Lattice gas on a chain with the infinite-range repulsion 36/r², altered at short range

Each site of an infinite chain holds at most one classical particle, and every pair at distance r costs V(r) = 36/r², except that V(2) = 28. Bound the least energy per site, E₀, over all configurations of density θ = 5/11, 1/2, 7/10 or 3/4.

Bounds, including those on the terms of a sum, are rounded outwards (lower ones down, upper ones up) after allowing for numerical error, so even a round value can move by one in the last place. Gaps come from the printed bounds.

Number the particles along the chain. The distance from one to its k-th successor is an integer with mean k/θ. If a potential U is convex, Jensen's inequality says that it costs least when that distance takes only the two nearest integers. Summing over k gives Hubbard's lower bound.

Here V = 36, 28, 4, 9/4, 36/25, 1, … is not convex, as its second difference is −16 at r = 2. The greatest convex U below V differs from it in U(2) = 20.

Another bound treats distances below R exactly, by a linear program over the frequencies of R-site windows. The positive tail can be dropped, or kept as a convex potential by extending it linearly inwards. For R = 3 the extension is 15/2 and 23/4 at r = 1 and 2, which leaves 57/2 and 89/4 for the windows. Hubbard's bound on the convex part is then added to theirs.

At θ = 5/11, k = 1 to 5 cost at least (4U(2) + U(3))/5 = 16.8, (3U(4) + 2U(5))/5 = 1.926, (2U(6) + 3U(7))/5 ≥ 0.84081, (U(8) + 4U(9))/5 ≥ 0.46805 and U(11) ≥ 0.29752 per particle. Each further 5 in k adds 11 to the distances, and all those terms add at least 1.35029. The sum, times θ, gives E₀ ≥ 9.8557. The most even pattern, 10101010100 repeated, has E ≤ 12.7649. Repeating 11001100100 does better, with E ≤ 9.9139. So Hubbard's bound leaves a gap of 0.59% of that energy. The table gives the lower bounds from windows, with their gaps.

R | tail dropped | tail kept
3 | 6.5454 (34%) | 9.8557 (0.59%)
6 | 8.5854 (13%) | 9.9052 (0.088%)
8 | 8.9408 (9.8%) | 9.9052 (0.088%)
10 | 9.0969 (8.2%) | 9.9113 (0.026%)

So 9.9113 ≤ E₀ ≤ 9.9139.

At θ = 1/2, k = 1 costs at least U(2) = 20 per particle. Each further step in k adds 2 to the distances, and all those terms add at least 5.804. The sum, times θ, gives E₀ ≥ 12.902. The most even pattern, 10 repeated, has E ≤ 16.903. Repeating 1100 does better, with E ≤ 12.954. So Hubbard's bound leaves a gap of 0.40%.

R | tail dropped | tail kept
3 | 9.000 (31%) | 12.902 (0.40%)
6 | 11.484 (11%) | 12.945 (0.069%)
8 | 11.668 (9.9%) | 12.945 (0.069%)
10 | 12.061 (6.9%) | 12.951 (0.023%)

So 12.951 ≤ E₀ ≤ 12.954.

At θ = 7/10, k = 1 to 7 cost at least (4U(1) + 3U(2))/7 ≥ 29.1428, (U(2) + 6U(3))/7 ≥ 6.2857, (5U(4) + 2U(5))/7 ≥ 2.0185, (2U(5) + 5U(6))/7 ≥ 1.1257, (6U(7) + U(8))/7 ≥ 0.7100, (3U(8) + 4U(9))/7 ≥ 0.4950 and U(10) = 0.36 per particle. Each further 7 in k adds 10 to the distances, and all those terms add at least 2.3523. The sum, times θ, gives E₀ ≥ 29.743. The most even pattern, 1110110110 repeated, has E ≤ 32.944. No period of up to 18 sites does better. So Hubbard's bound leaves a gap of 9.7%.

R | tail dropped | tail kept
3 | 25.600 (22%) | 32.943 (0.0030%)
6 | 29.700 (9.8%) | 32.943 (0.0030%)
8 | 30.594 (7.1%) | 32.943 (0.0030%)
10 | 31.044 (5.8%) | 32.943 (0.0030%)

So 32.943 ≤ E₀ ≤ 32.944, which meet to within rounding.

At θ = 3/4, k = 1 to 3 cost at least (2U(1) + U(2))/3 ≥ 30.66666, (U(2) + 2U(3))/3 ≥ 9.33333 and U(4) = 2.25 per particle. Each further 3 in k adds 4 to the distances, and all those terms add at least 5.79545. The sum, times θ, gives E₀ ≥ 36.034. The most even pattern, 1110 repeated, has E ≤ 40.035. No period of up to 18 sites does better. So Hubbard's bound leaves a gap of 10%.

R | tail dropped | tail kept
3 | 32.000 (20%) | 40.034 (0.0025%)
6 | 36.407 (9.1%) | 40.034 (0.0025%)
8 | 37.274 (6.9%) | 40.034 (0.0025%)
10 | 37.918 (5.3%) | 40.034 (0.0025%)

So 40.034 ≤ E₀ ≤ 40.035, which meet to within rounding.

The linear programs took 0.7 s.